Lower bounds from smaller clusters, for a biexciton with hole mass 1 and electron masses 5 and 3 in a plane

Four point charges move in a continuous plane, with H = Σ pᵢ²/2mᵢ + Σᵢ<ⱼ qᵢqⱼ/rᵢⱼ and ħ = 1. Particles 1 to 4 have charges −1, −1, +1, +1 and masses 5, 3, 1, 1. E is the bottom of the spectrum, at zero total momentum, with identical particles symmetric in space. Labels such as 13 name groups of particles. Bound E by splitting H.

Bounds are rounded outwards (lower ones down, upper ones up), with each ν in the sums over pairs rounded down. Gaps, and percentages of them, come from the printed numbers.

If H is split into pieces, E is at least the sum of their ground energies. An attraction −g/r with kinetic energy νk²/2, where the momentum k is conjugate to the separation, has the ground energy −2g²/ν. An isolated pair has ν = 1/mᵢ + 1/mⱼ:
attracting pairs | g | ν | energy alone
13, 14 | 1 | 1.2 | −5/3
23, 24 | 1 | 4/3 | −1.5

Drop the repulsions (12, 34) and divide each particle's kinetic energy equally among its attractions. Rounded down, the pairs get ν₁₃ = ν₁₄ = 0.6; ν₂₃ = ν₂₄ = 2/3, so E ≥ −2[2 × 1/0.6 + 2 × 1/(2/3)] ≥ −12.667. Better, particle 1 gives 0.5 to 13 and 0.5 to 14; 2 gives 0.5 to 23 and 0.5 to 24; 3 gives 0.53 to 13 and 0.47 to 23; 4 gives 0.53 to 14 and 0.47 to 24. Then ν₁₃ = ν₁₄ = 0.63; ν₂₃ = ν₂₄ = 0.6366, and E ≥ −2[2 × 1/0.63 + 2 × 1/0.6366] ≥ −12.633.

At zero total momentum p₁ can be eliminated, and any combination Σcₙpₙ with cⱼ − cᵢ = 1 (and c₁ = 0) is conjugate to the separation of i and j. A semidefinite program picks
k₁₃ = 0.36p₂ + p₃ + 0.2p₄, ν₁₃ = 0.843
k₁₄ = 0.36p₂ + 0.2p₃ + p₄, ν₁₄ = 0.843
k₂₃ = −0.42p₂ + 0.58p₃ − 0.14p₄, ν₂₃ = 0.887
k₂₄ = −0.42p₂ − 0.14p₃ + 0.58p₄, ν₂₄ = 0.887
To three decimals, Σνk² is 0.531p₂² + 1.192p₃² + 1.192p₄² + 0.401p₂·p₃ + 0.401p₂·p₄ + 0.386p₃·p₄, and twice the kinetic energy is 0.533p₂² + 1.2p₃² + 1.2p₄² + 0.4p₂·p₃ + 0.4p₂·p₄ + 0.4p₃·p₄. Unrounded, the latter minus the former is positive semidefinite. So E ≥ −2[2 × 1/0.843 + 2 × 1/0.887] ≥ −9.255.

A triple can also keep part of a repulsion. Each takes a positive part of the kinetic form, which fixes its three ν (rounded here, with their shares of the isolated values; the rest of each is spent in triples that lack that pair). Its energy is at least inf (hφ)/φ for its Hamiltonian h and any φ > 0 (Barta). Here log φ is a polynomial of 255 terms in compactified distances, and Bernstein expansions verify the infimum. With optimized shares:
134: potential −0.43/r₁₃ − 0.43/r₁₄ + 0.53/r₃₄, with ν₁₃ = 0.4030 (34%), ν₁₄ = 0.4030 (34%), ν₃₄ = 0.2054 (10%). Its pair 13 alone would have −0.9176, and the triple is above −0.9496.
234: potential −0.38/r₂₃ − 0.38/r₂₄ + 0.47/r₃₄, with ν₂₃ = 0.3965 (30%), ν₂₄ = 0.3965 (30%), ν₃₄ = 0.1241 (6.2%). Its pair 23 alone would have −0.7284, and the triple is above −0.7664.
123 (and likewise 124): potential −0.57/r₁₃ − 0.62/r₂₃ + 0.5/r₁₂, with ν₁₃ = 0.7300 (61%), ν₂₃ = 0.8362 (63%), ν₁₂ = 0.0680 (13%). Its pair 23 alone would have −0.9194, and the triple is above −1.2925, by a smaller φ of 107 terms.
So E ≥ −0.9496 − 0.7664 − 2 × 1.2925 ≥ −4.301.

From above, 200 correlated Gaussians give E ≤ −3.552, in ball arithmetic. Relative to that energy:
pieces | E ≥ | gap | seconds
pairs, equal shares | −12.667 | 257% | –
pairs, tuned shares | −12.633 | 256% | –
pairs, mixed momenta | −9.255 | 161% | 0.02
triples | −4.301 | 21% | 210
Thus −4.301 ≤ E ≤ −3.552, from the row for triples. Triples close 87% of the gap that pairs leave.

The rest is uncertified. The triples' own trial energies add up to −4.218, so up to about 11% of their gap comes from bounding them, and the rest from the splitting. With the repulsions dropped, the best triples would give about −8.67. In the Gaussian state the repulsion is 1.47 (12) and 1.42 (34), or 51% of the pairs' gap of 5.703. Each triple's mean in that state exceeds its bound. The last column is the loss, relative to |E|, of the best splitting without that triple and its copies.
triple | mean | excess, over all copies | loss without it
134 | −0.7223 | 0.2273 | 10%
234 | −0.5386 | 0.2278 | 8.8%
123 (×2) | −1.1457 | 0.2936 | 64%

The relaxations' optimal ⟨1/r⟩, beside the Gaussian state's:
pairs | coupling | pairs' optimum | triples' optimum | Gaussians
12 | +1 | dropped | 1.4 | 1.47
13, 14 | −1 | 4.74 | 2.8 | 2.61
23, 24 | −1 | 4.51 | 2.6 | 2.39
34 | +1 | dropped | 1.0 | 1.42